A Delsarte–Yudin test of the axes through an extended cyclic code of length 9 and dimension 3 over GF(3) as a ground state of 1/r² on ℝP¹⁷

N = 27 undirected axes in ℝ¹⁸ act as classical particles. Two at an angle θ have the distance r = sin θ. The energy E sums 1/r² over all 351 pairs, and E₀ is its minimum. The candidate is the axes through the sequences of length 8 over GF(3) that obey the linear recurrence with characteristic polynomial z³ + z² + 1, each followed by its sum, with each symbol replaced by a vertex of an equilateral triangle centred at 0 and the whole vector normalized.

Bounds are rounded outwards (lower ones down, upper ones up). Unlike other decimals, differences from a bound (also as percentages) use its printed value.

Words that differ in w places have the inner product 1 − (1/6)w. The code is linear, and listing it gives each word's partners as 24 at w = 6, 2 at w = 9. For axes these inner products are squared.

With t = cos²θ, a pair has f(t) = 1/(1 − t). The zonal polynomials of ℝP¹⁷ are P₁ = (18t − 1)/17, P₂ = (440t² − 120t + 3)/323, P₃ = (4576t³ − 2640t² + 330t − 5)/2261, … Decimals are calculated from unrounded values, and then rounded.
t | partners n | f | P₁ | P₂ | P₃
0 | 24 | 1 | −1/17 | 3/323 | −5/2261
1/4 | 2 | 4/3 | 7/34 | 1/646 | −16/2261
So E/N = ½ Σ n f = 40/3. The candidate's structure factors S_k = 1 + Σ n P_k are S₁ = 0, S₂ = 396/323, S₃ = 111/119, so it's a 1-design. Any configuration's S_k are sums of squares, and for h = Σ c_k P_k,
2E/N = 27c₀ − h(1) + Σ n (f − h) + Σ_(k≥1) c_k S_k.
A bound needs h ≤ f and c₁, c₂, … ≥ 0.

Interpolating f at its own 0, 1/4, 1/4 gives Newton coefficients 1, 4/3, 16/9, and h = 431/405 + (1156/891) P₁ + (646/495) P₂. It proves E₀/N ≥ 12.5333, and misses the candidate by (c₂S₂)/2 ≈ 0.800.

With S₁ = 0 the 26 partners have the mean t = 1/52, so Jensen's inequality suggests a tangent there. At t = 1/52, f = 52/51 and f′ = 2704/2601, so the tangent is h = 1456/1377 + (1352/1377) P₁. The slack f − h = (2704/2601)(t − 1/52)²/(1 − t) is nonnegative on [0, 1). Hence E₀/N ≥ (27c₀ − h(1))/2 = (27 × 1456/1377 − 104/51)/2, and
13.2549 ≤ E₀/N ≤ 13.3334.

These bounds differ by 0.0785, which is 15% of the 0.533 saved over random positions. Of the slack, 5.9% comes from t = 0 and 94.1% from t = 1/4. The candidate is not a ground state: numerical descent reaches a verified E/N ≤ 13.2557, which is below the candidate's E/N by 0.0776, or 99% of the gap. So 13.2549 ≤ E₀/N ≤ 13.2557.